Stark shift of S₃ at 200 kV/cm

Treat S₃ as a rigid rotor with principal axes a, b and c, ignoring nuclear spin. Its calculated dipole (B3LYP/def2-TZVPPD) is 0.49 D along the b axis. With no angular momentum about the field, a state is a function of the field's direction n = (x, y, z) in the frame (a, b, c). In GHz, with its rounded rotational constants, a coupling of 0.5034 per D·kV/cm and L = −i n×∇ on the unit sphere,

H = 24.2 L_x² + 2.9 L_y² + 2.59 L_z² − 49.3y.

Bound its lowest eigenvalue E, and how well 200 kV/cm orients the dipole. All claims are about this model, not about experiment.

Bounds, including derived ones and any figure marked "at least", are rounded outwards (lower ones down, upper ones up). Gaps and percentages come from the printed bounds.

The field term alone gives E ≥ −49.3. To use the kinetic energy, take Barta's bound E ≥ min Hψ/ψ with ψ = exp(k·n). The linear part of this local energy is (26.79k_y − 49.3)y, when k_x = k_z = 0, and the rest is −24.2(n×k)_x² − 2.9(n×k)_y² − 2.59(n×k)_z². Cancelling the linear part, with k ≈ (0, 1.84, 0), proves E ≥ −82.0, worse than before. The better choice k = (0, 0.9, 0) has

Hψ/ψ ≈ −25.189y − 2.098x² − 19.602z².

Add 19.61(x² + y² + z² − 1), which is zero, and complete the squares:

17.51x² + 19.61(y − 0.6422)² + 0.008z² − 27.699.

Done in exact fractions, this gives E ≥ −27.70.

From above, k = (0, 1.3, 0) has |⟨n⟩| = coth 2|k| − 1/(2|k|) = 0.62648, with |k| = 1.3000, and energy (0.62648/1.3000)(13.395·1.3² − 49.3·1.3). Hence E ≤ −19.9.

For a convergent ladder, keep the spherical harmonics up to J, and within the rest replace the field term by its minimum, −49.3. That lowers H and leaves only shell J + 1 coupled; higher shells lie above 2.59(J + 2)(J + 3) − 49.3. At J = 0 the coupled levels solve E = −49.3²/[3(−22.51 − E)], the rest of shell 1 lies at −43.81 and −22.20, and the bound is the least of all these.

J | lower | Ritz (upper) | gap/|E| | time
0 | −44 | 0 | 208% | 6 ms
1 | −38 | −18 | 95% | 5 ms
2 | −22.2 | −20.7 | 7.1% | 5 ms
3 | −21.152 | −21.074 | 0.37% | 7 ms
4 | −21.1064 | −21.1040 | 0.011% | 8 ms
5 | −21.105445 | −21.105390 | 0.00026% | 9 ms
6 | −21.105428 | −21.105427 | 4.7×10⁻⁶% | 10 ms

So the exponentials miss E by 31% from below and 5.7% from above, and the ladder passes them at J = 2 and J = 2. Second-order perturbation theory, −(49.3²/26.79)/3 = −30.24, is too low by at least 9.1. Harmonic libration about the field, with quanta 15.98 and 48.85, gives half their sum less 49.3, or −16.89, too high by at least 4.2.

E is concave in the field, and its slope against the relative field is −49.3⟨cos⟩, for the angle between dipole and field. At 198 and 202 kV/cm it is at least −20.78183 and −21.43002, against at most −21.10542 midway. So (−20.78183 + 21.10542)/0.01 ≤ 49.3⟨cos⟩ ≤ (−21.10542 + 21.43002)/0.01, and for S₃ ⟨cos⟩ lies in [0.6563, 0.6585]. The next eigenvalue of this H, 5.49 above E without a field, lies in [−7.883900, −7.883885] by the last row's matrices, which is 13.2215 to 13.2216 above it.

Gaps and ratios use the printed bounds unless stated. Intermediate decimals and uncertified values are each rounded from full precision. The comparisons with E use the table's best bounds, which are tighter than the worked exponentials'.